Six quantum particles joined as a network of 6 bonds: bounds from springs

Six distinguishable particles of mass 1, except that number 6 has mass 2, move in the one-dimensional continuum at zero total momentum. They are bonded along 12, 16, 23, 34, 45, 56, and H = Σpᵢ²/2mᵢ + Σ_bonds v(r), with ħ = 1. Bound the ground-state energy E for v = ln r and v = r⁶.

Bounds are rounded outwards (lower ones down, upper ones up), and the constants in their formulas in the safe direction. Percentages come from the printed numbers.

If the kinetic energy is at least Σap², with each p conjugate to its bond, then E is at least the sum of the lowest levels e(a) of ap² + v. The naive split divides each particle's 1/2m equally among its bonds. Any springs kr²/2 on the bonds give a split that wastes nothing: if their ground state has ⟨r²⟩ = (1/2)D on a bond, then a = kD²/2 and p = Σₗ⟨rₗ·r⟩pₗ/⟨r²⟩ (optimized Hall–Post). In the tables D, a and e are rounded down in turn, and sums count each bond of a row. For k = 1 the normal modes' z = ω² solve (z − 1)(z − 3)(z³ − 7z² + 14z − 7) = 0, and are 0.753, 1, 2.45, 3, 3.80, so Σω = ΣD ≈ 7.11.
bonds | naive a | D | a
12, 45 | 1/4 + 1/4 = 1/2 | 1.23764 | 0.76587
16, 56 | 1/4 + 1/8 = 3/8 | 1.07540 | 0.57824
23, 34 | 1/4 + 1/4 = 1/2 | 1.24361 | 0.77328

For v = ln r, scaling gives e(a) ≥ −0.529838 + (ln a)/2. The best springs obey k ∝ 1/D, solved by iteration (0.04 s) and rounded.
bond | naive e | e at k = 1 | tuned k | D | a | e
12 (×2) | −0.8765 | −0.66321 | 0.8 | 1.36983 | 0.75057 | −0.67330
16 (×2) | −1.0203 | −0.80373 | 1 | 1.09370 | 0.59808 | −0.78686
23 (×2) | −0.8765 | −0.65840 | 0.78 | 1.40023 | 0.76465 | −0.66401
Summing over bonds gives E ≥ −5.5466 (naive), −4.25068 (k = 1) and −4.24834 (tuned k). Parabolas α + 3.34 kr²/2 that touch v lie above it, so envelope theory gives Σα + (1/2)Σω ≤ −6.1463 + 3.2818 × √3.34, and E ≤ −0.1485. A Gaussian with variances sD has ⟨H⟩ ≤ 0.82045/s + 3 ln s − 3.0701, so E ≤ −3.9596 at s = 0.273. Write it as exp(−ρ²/4s). Any function of this hyperradius ρ sees at most −0.65636∇² + 6 ln ρ − 7.2590 in 5 dimensions, the operator that reproduces those terms, so E ≤ −4.0505. A sum of 50 Gaussians reaches −4.1802 (12 s).
Thus −4.24834 ≤ E ≤ −4.1802. Relative to ⟨T⟩ = 3, the three splits fall short by 46%, 2.3% and 2.3%, and the envelope misses by 134%. Tuning the springs closes 3% of the gap left at k = 1.

For v = r⁶, scaling gives e(a) ≥ 1.1448 a^(3/4). The best springs obey k ∝ D², solved by iteration (0.04 s) and rounded.
bond | naive e | e at k = 1 | tuned k | D | a | e
12 (×2) | 0.6807 | 0.93722 | 1 | 1.24751 | 0.77814 | 0.94846
16 (×2) | 0.5485 | 0.75912 | 0.85 | 1.15118 | 0.56321 | 0.74427
23 (×2) | 0.6807 | 0.94402 | 1 | 1.24724 | 0.77780 | 0.94815
Summing over bonds gives E ≥ 3.8198 (naive), 5.28072 (k = 1) and 5.28176 (tuned k). Parabolas α + 1.53 kr²/2 that touch v lie below it, so envelope theory gives Σα + (1/2)Σω ≥ −1.4338 + 3.4732 × √1.53, and E ≥ 2.8623. A Gaussian with variances sD has ⟨H⟩ ≤ 0.86832/s + 162.23 s³, so E ≤ 5.6334 at s = 0.206. Functions of its hyperradius see at most −0.69466∇² + 0.51502 ρ⁶ in 5 dimensions, so E ≤ 5.4568. A sum of 50 Gaussians reaches 5.3383 (1.9 s).
Thus 5.28176 ≤ E ≤ 5.3383. Relative to the best upper bound, the three splits fall short by 28%, 1.1% and 1.1%, and the envelope misses by 46%. Tuning the springs closes 2% of the gap left at k = 1.